Ground state of a quantum graph with two independent loops and eight Dirichlet ends

The wires are AB, AD, BC, CD, CE, EF, EG, EH, FJ, GJ, HI, JK, KL, KM, MN, AO, BO, DO, EO, FO, GO, HO, MO of length 1. On each, the Hamiltonian is −d²/dx². At an end marked O, ψ = 0. At the vertices A to N, ψ is continuous and its outgoing slopes add up to zero. Bound the lowest level λ₁.

Bounds are rounded outwards (lower ones down, upper ones up), and the tabulated energies are rounded up. Gaps come from the printed bounds.

The total length is 23, and cutting HI, KL or MN would isolate a part from O, so rearrangement onto an interval with one free end gives λ₁ ≥ π²/2116 ≥ 0.00466.

The torsion function w solves −w″ = 1. Its vertex values, named after the vertices, obey Σ(own − neighbour's)/ℓ = Σℓ/2, summed over a vertex's wires, of lengths ℓ:

6A − 2B − 2D = 3
−2A + 6B − 2C = 3
−2B + 6C − 2D − 2E = 3
−2A − 2C + 6D = 3
−2C + 10E − 2F − 2G − 2H = 5
−2E + 6F − 2J = 3
−2E + 6G − 2J = 3
−2E + 6H − 2I = 3
−2H + 2I = 1
−2F − 2G + 6J − 2K = 3
−2J + 6K − 2L − 2M = 3
−2K + 2L = 1
−2K + 6M − 2N = 3
−2M + 2N = 1

So (A, B, C, D, E, F, G, H, I, J, K, L, M, N) = (569, 621, 829, 621, 780, 798, 798, 700, 855, 1149, 1386, 1541, 1003, 1158)/310.

wire | ℓ | w, with x from the first end | maximum | ∫w | ∫w²
AB | 1 | 569/310 + 207x/310 − x²/2 | 2.058 at x = 207/310 | 2.003 | 4.01
AD | 1 | 569/310 + 207x/310 − x²/2 | 2.058 at x = 207/310 | 2.003 | 4.01
BC | 1 | 621/310 + 363x/310 − x²/2 | 2.674 at C | 2.422 | 5.91
CD | 1 | 829/310 − 53x/310 − x²/2 | 2.674 at C | 2.422 | 5.91
CE | 1 | 829/310 + 53x/155 − x²/2 | 2.733 at x = 53/155 | 2.678 | 7.18
EF | 1 | 78/31 + 173x/310 − x²/2 | 2.672 at x = 173/310 | 2.628 | 6.91
EG | 1 | 78/31 + 173x/310 − x²/2 | 2.672 at x = 173/310 | 2.628 | 6.91
EH | 1 | 78/31 + 15x/62 − x²/2 | 2.545 at x = 15/62 | 2.470 | 6.11
FJ | 1 | 399/155 + 253x/155 − x²/2 | 3.706 at J | 3.224 | 10.50
GJ | 1 | 399/155 + 253x/155 − x²/2 | 3.706 at J | 3.224 | 10.50
HI | 1 | 70/31 + x − x²/2 | 2.758 at I | 2.591 | 6.74
JK | 1 | 1149/310 + 196x/155 − x²/2 | 4.471 at K | 4.172 | 17.46
KL | 1 | 693/155 + x − x²/2 | 4.971 at L | 4.804 | 23.10
KM | 1 | 693/155 − 114x/155 − x²/2 | 4.471 at K | 3.937 | 15.63
MN | 1 | 1003/310 + x − x²/2 | 3.735 at N | 3.569 | 12.76
AO | 1 | 569/310 − 207x/155 − x²/2 | 1.835 at A | 1.001 | 1.28
BO | 1 | 621/310 − 233x/155 − x²/2 | 2.003 at B | 1.085 | 1.51
DO | 1 | 621/310 − 233x/155 − x²/2 | 2.003 at D | 1.085 | 1.51
EO | 1 | 78/31 − 125x/62 − x²/2 | 78/31 at E | 1.341 | 2.33
FO | 1 | 399/155 − 643x/310 − x²/2 | 2.574 at F | 1.370 | 2.43
GO | 1 | 399/155 − 643x/310 − x²/2 | 2.574 at G | 1.370 | 2.43
HO | 1 | 70/31 − 109x/62 − x²/2 | 70/31 at H | 1.212 | 1.90
MO | 1 | 1003/310 − 424x/155 − x²/2 | 3.235 at M | 1.701 | 3.77

For a positive function, the least value of −w″/w is a lower bound (Barta), so λ₁ ≥ 1/max w ≥ 0.2011. As a trial state, w gives λ₁ ≤ ∫w/∫w² ≈ 54.94/160.8, at most 0.3417.

Grounding one more vertex (ψ = 0 there) gives a lowest level of at most λ₂. The new torsion function peaks at 4.926 for A, 4.899 for B, 4.771 for C, 4.899 for D, 43/10 for E, 4.021 for F, 4.021 for G, 4.804 for H, 4.896 for I, 5/2 for J, 2.557 for K, 2.649 for L, 2.878 for M and 3.944 for N. With J grounded it has A = 351/202, B = 375/202, C = 471/202, D = 375/202, E = 180/101, F = 221/202, G = 221/202, H = 191/101, I = 483/202, K = 2, L = 5/2, M = 2, N = 5/2 and peaks at L and at N, so Barta gives λ₂ ≥ 0.400.

The energy of w is 54.94/160.8 ≈ 0.3417, and its variance is 23/160.8 − 0.3417² ≈ 0.0263. Temple's bound is 0.3417 − 0.0263/(0.4 − 0.3417), which leaves nothing. Each further step solves −v″ = w and replaces w by v. The table gives its energy and variance, and Temple's bound both with λ₂ ≥ 0.4 and with λ₂ ≥ 0.548, which an exact count of levels proves.

step | upper | variance | lower, with 0.4 | with 0.548 | smaller gap/upper | time so far
1 | 0.3417 | 0.0263 | no bound | 0.2142 | 37% | <1 ms
2 | 0.3126 | 0.00322 | 0.2757 | 0.2989 | 4.4% | 3 ms
3 | 0.30344 | 0.000996 | 0.2931 | 0.2993 | 1.4% | 5 ms
4 | 0.300612 | 0.00030 | 0.2975 | 0.2993 | 0.44% | 9 ms

With the bound on λ₂ at 1.82 times the last energy, this converges slowly. On a wire of length ℓ, a solution of energy k² is fixed by its end values, which allows an exact count. The number of levels below k² is Σ⌊kℓ/π⌋ plus the number of negative Gaussian pivots of the vertex matrix with diagonal Σ cot kℓ and off-diagonals −1/sin kℓ.

Here every kℓ is below π, so only the pivots count.

k | pivots, A to N | count
0.5471 | 4.93, 4.17, 4.04, 2.77, 6.87, 4.39, 4.32, 4.24, 0.770, 2.86, 3.63, 0.625, 2.25, 0.00095 | 0
0.5472 | 4.92, 4.17, 4.04, 2.77, 6.87, 4.39, 4.32, 4.24, 0.769, 2.86, 3.63, 0.624, 2.25, −0.00037 | 1

The count alone gives 0.29931 ≤ λ₁ ≤ 0.29943.